Two-sided bounds for a Dirac particle in a Woods–Saxon well

In the continuum in two dimensions (ħ = c = 1, unit mass), the radial Dirac equations are G′ + κG/r = (1 + E − V)F and F′ − κF/r = (1 − E + V)G, with V = −0.3/(1 + e^(r − 6)). Bound the lowest level above −1 for κ = −1/2, κ = −3/2 and κ = 1/2. Errors are relative to the binding energy 1 − E.

Bounds are rounded outwards (lower ones down, upper ones up). Errors come from the printed numbers.

Eliminating F shows that Q = ∫[(G′ + κG/r)²/(1 + E − V) + (1 − E + V)G²] dr vanishes on an eigenfunction. Its denominator is positive for E > −1, as V ≤ 0. Completing the square with any guess y(r) for −F/G gives Q ≥ ∫(1 + y²)(L − E)G² dr, where L = V + (1 − y² + y′ − 2κy/r)/(1 + y²). So E ≥ inf L. Since Q falls as E rises, any G with Q < 0 at a trial energy under 1 puts a level below it (Talman's minimax). Averages are taken in G². From a simple start, and with coefficients from convex optimization, each step adds the term that does best and can be rounded and proved in interval arithmetic, with near ties going to the shorter formula. A few of the others, picked by rank, are compared with it, using unrounded and uncertified optima. The tables give L at a few radii, the lower bound's error, and the time to round and prove it. Errors are measured from the middle of a validated node count's interval.

Take κ = −1/2.
1. With y = 0.09, L = V + (0.9919 + 0.09/r)/1.0081 ≥ 0.727, tightest at r ≈ 2.8.
2. Adding r/√(100 + r²) removes 65% of the error. That gain would be 89% as large with e^(−0.1r) and 28% with r e^(−0.5r). The constant drops out. With y = 0.37r/√(100 + r²), y′ + y/r = 0.37(200 + r²)/(100 + r²)^(3/2) and L ≥ 0.758, tightest at r ≈ 3.4 and ∞.
A node count gives 0.774987 < E < 0.774988.
step | L(0.3) | L(1.4) | L(2.8) | L(4.6) | L(7) | error | time
1 | 0.983 | 0.751 | 0.728 | 0.763 | 0.916 | 21% | 30 ms
2 | 0.775 | 0.770 | 0.760 | 0.773 | 0.882 | 7.5% | 80 ms
G = √r e^(−0.32r) has ⟨V⟩ ≈ −0.25619 and ⟨0.32²/(1.794 − V)⟩ ≈ 0.05002, whose sum is below −0.206, so E ≤ 0.794 (8.4%). G = √r e^(−0.0458r²) has ⟨V⟩ ≈ −0.2706099 and ⟨(0.0916r)²/(1.7752 − V)⟩ ≈ 0.0458068, whose sum is below −0.2248, so E ≤ 0.7752 (0.094%). The Schrödinger equation gives about 0.7749115, rest mass included, which only the node count excludes.

Take κ = −3/2.
1. With y = 0.2, L = V + (0.96 + 0.6/r)/1.04 ≥ 0.802, tightest at r ≈ 4.1.
2. Adding r e^(−0.5r) removes 55% of the error. That gain would be 82% as large with e^(−0.2r). With y = 0.299 − 0.25r e^(−0.5r), y′ + 3y/r = 0.897/r + (0.125r − 1)e^(−0.5r) and L ≥ 0.835, tightest at r ≈ 3.7 and ∞.
3. Adding r e^(−0.2r) removes 52% of the error. That gain would be 96% as large with e^(−0.05r). With y = 0.28 − 0.35r e^(−0.5r) + 0.054r e^(−0.2r), y′ + 3y/r = 0.84/r + 0.175(r − 8)e^(−0.5r) + 0.0108(20 − r)e^(−0.2r) and L ≥ 0.849, tightest at r ≈ 1.8 and 4.7.
A node count gives 0.861689 < E < 0.861690.
step | L(1) | L(2.7) | L(4.1) | L(5.9) | L(9) | error | time
1 | 1.202 | 0.847 | 0.803 | 0.863 | 0.973 | 43% | 20 ms
2 | 1.018 | 0.838 | 0.837 | 0.881 | 0.940 | 19% | 0.1 s
3 | 0.939 | 0.859 | 0.853 | 0.865 | 0.898 | 9.2% | 0.2 s
G = r^(3/2) e^(−0.44r) has ⟨V⟩ ≈ −0.21580 and ⟨0.44²/(1.877 − V)⟩ ≈ 0.09269, whose sum is below −0.123, so E ≤ 0.877 (11%). G = r^(3/2) e^(−1.3√(r² + 144)) has ⟨V⟩ ≈ −0.2342526 and ⟨(1.3r/√(144 + r²))²/(1.86207 − V)⟩ ≈ 0.0963186, whose sum is below −0.13793, so E ≤ 0.86207 (0.28%).

Take κ = 1/2.
1. With y = −0.95/r + 0.2, y′ − y/r = 1.9/r² − 0.2/r and L ≥ 0.801, tightest at r ≈ 0 and 4.1.
2. Adding r/√(25 + r²) removes 61% of the error. That gain would be 97% as large with r e^(−0.5r). With y = −0.7/r − 0.23 + 0.528r/√(25 + r²), y′ − y/r = 1.4/r² + 0.23/r − 0.528r²/(25 + r²)^(3/2) and L ≥ 0.836, tightest at r ≈ 1.5, 4.2 and ∞.
A node count gives 0.858274 < E < 0.858275.
step | L(1) | L(2.5) | L(4.1) | L(5.8) | L(9) | error | time
1 | 1.070 | 0.863 | 0.801 | 0.854 | 0.969 | 40% | 0.1 s
2 | 0.856 | 0.846 | 0.836 | 0.872 | 0.943 | 16% | 0.2 s
G = r^(3/2) e^(−0.44r) has ⟨V⟩ ≈ −0.21580 and ⟨(2/r − 0.44)²/(1.874 − V)⟩ ≈ 0.08967, whose sum is below −0.126, so E ≤ 0.874 (11%). G = r^(3/2) e^(−1.29√(r² + 144)) has ⟨V⟩ ≈ −0.2334879 and ⟨(2/r − 1.29r/√(144 + r²))²/(1.85868 − V)⟩ ≈ 0.0921583, whose sum is below −0.14132, so E ≤ 0.85868 (0.29%).

Without the node counts, the best bounds above put E(−3/2) − E(−1/2) between 0.073 and 0.105, and E(1/2) − E(−3/2) between −0.027 and 0.010, which leaves the sign of this spin–orbit splitting open.